Is Seidl's plan optimal for five electrons with a softened Coulomb repulsion?

On a continuous line, the unit cells from x = 0 to 8 have constant densities ρ = A 0.35, B 0.6, C 0.95, D 0.95, E 0.95, F 0.65, G 0.35, H 0.2. Pairs at distance d repel with w = 1/√(d² + 9). V is the least mean repulsion of any plan, a joint distribution of the 5 positions with density ρ.

Bounds on V are rounded outwards (lower ones down, upper ones up), and percentages come from the printed numbers. Numbers after “at least” are rounded down, and those after “within” up, as is the constant κ.

With ∫xρ = 18.4 and ∫x²ρ ≈ 84.37, the mean d² of a pair is at most (1/2)(84.37 − 338.56/5) ≈ 8.33, which would need a fixed centre of mass. As w is falling and convex in d², V ≥ 2.402.

The running totals of ρ are 0.35, 0.95, 1.9, 2.85, 3.8, 4.45, 4.8, 5. Seidl's plan puts particles where they reach t, t + 1, t + 2, t + 3 and t + 4, for t uniform in (0, 1), moving linearly through
t | positions | repulsion, at the unrounded positions
0 | 0, 2.05, 3.11, 4.16, 5.31 | 2.574
0.35 | 1, 2.42, 3.47, 4.53, 5.85 | 2.638
0.45 | 1.17, 2.53, 3.58, 4.63, 6 | 2.640
0.8 | 1.75, 2.89, 3.95, 5, 7 | 2.581
0.85 | 1.83, 2.95, 4, 5.08, 7.25 | 2.557
0.9 | 1.92, 3, 4.05, 5.15, 7.5 | 2.534
0.95 | 2, 3.05, 4.11, 5.23, 7.75 | 2.511
1 | 2.05, 3.11, 4.16, 5.31, 8 | 2.485
Integrating over t gives V ≤ 2.59621. The plan would be optimal if w were convex in d, but w is concave below d ≈ 2.12. The tangent at d = 3.82 stays under w down to 0, and using it on that stretch makes w convex and gives V ≥ 2.51223. The two differ because neighbours come within 1.06.

A plan on cell centres becomes a continuous one, with the same distances, when all particles slide together across their cells. This one gives V ≤ 2.601:
probability | cells | d | repulsion, rounded
0.25 | ACDEF | 2, 3, 4, 5, 1, 2, 3, 1, 2, 1 | 2.624
0.05 | ACDEG | 2, 3, 4, 6, 1, 2, 4, 1, 3, 2 | 2.485
0.05 | ADDEG | 3, 3, 4, 6, 0, 1, 3, 1, 3, 2 | 2.535
0.25 | BCDEG | 1, 2, 3, 5, 1, 2, 4, 1, 3, 2 | 2.624
0.2 | BCDFF | 1, 2, 4, 4, 1, 3, 3, 2, 2, 0 | 2.669
0.1 | BCEEH | 1, 3, 3, 6, 2, 2, 5, 0, 3, 3 | 2.468
0.05 | BDDEH | 2, 2, 3, 6, 0, 1, 4, 1, 4, 3 | 2.541
0.05 | CCEEH | 0, 2, 2, 5, 2, 2, 5, 0, 3, 3 | 2.590

For a lower bound, take any plan and round each coordinate up or down at random, independently and without bias, to a mesh of spacing h. That adds a variance of h²/6 on average, so if w″ ≤ κ the repulsion rises by at most κh²/6 for each pair, or 5κh²/3 in all. Here w″ peaks at d² = 13.5, and κ = 0.0075 suffices. Whatever the plan, each cell's weight goes equally to its ends, giving node occupations m. So for any potential u on the nodes, the rounded plan costs at least the mesh bound, Σmu + min(repulsion − Σu), minimized over all their configurations. For h = 1, with an optimal u rounded:
x = 0, 1, 2, 3, 4, 5, 6, 7, 8: m = 0.175, 0.475, 0.775, 0.95, 0.95, 0.8, 0.5, 0.275, 0.1; u = 0.098, 0.233, 0.359, 0.429, 0.441, 0.383, 0.26, 0.122, 0
Rounded down, Σmu is 1.7025 and the minimum is 0.8672, with particles at 2, 2, 4, 5 and 6.

Finer meshes, with upper bounds from sliding plans across cells of side h (the best of which stands for V in gap/V), give
h | nodes | mesh bound | 5κh²/3, rounded up | V ≥ | V ≤ | gap/V | time
1 | 9 | 2.569 | 0.013 | 2.556 | 2.601 | 1.7% | 0.03 s
1/2 | 17 | 2.5818 | 0.0032 | 2.5786 | 2.5893 | 0.41% | 0.07 s
1/4 | 33 | 2.58489 | 0.00079 | 2.58410 | 2.58671 | 0.10% | 0.7 s
1/8 | 65 | 2.58567 | 0.00020 | 2.58547 | 2.58613 | 0.026% | 9 s

In the finest mesh plan, particles can coincide, and the centre of mass has variance 0.046, against 0.20 in Seidl's. A particle's mean distance to its nearest neighbour, by its cell, is (uncertified)
cell | A | B | C | D | E | F | G | H
Seidl's plan | 1.74 | 1.24 | 1.05 | 1.05 | 1.05 | 1.21 | 1.68 | 2.35
mesh plan | 2.40 | 0.94 | 0.59 | 0.53 | 0.61 | 0.55 | 2.04 | 3.05

The best of these bounds are 2.58547 ≤ V ≤ 2.58613, so Seidl's plan is too high by at least 0.38%. Changing the range in w = 1/√(d² + s), and taking the better of the mesh h = 1/8 and the bounds from Seidl's plan:
s | V ≥ | V ≤ | Seidl's plan | which is
1 | 4.3865 | 4.3910 | 4.3910 | within 0.11%, but not proved optimal
4 | 3.3043 | 3.3057 | 3.3109 | too high by at least 0.15%
25 | 1.76992 | 1.77015 | 1.77637 | too high by at least 0.35%
81 | 1.06162 | 1.06169 | 1.06385 | too high by at least 0.20%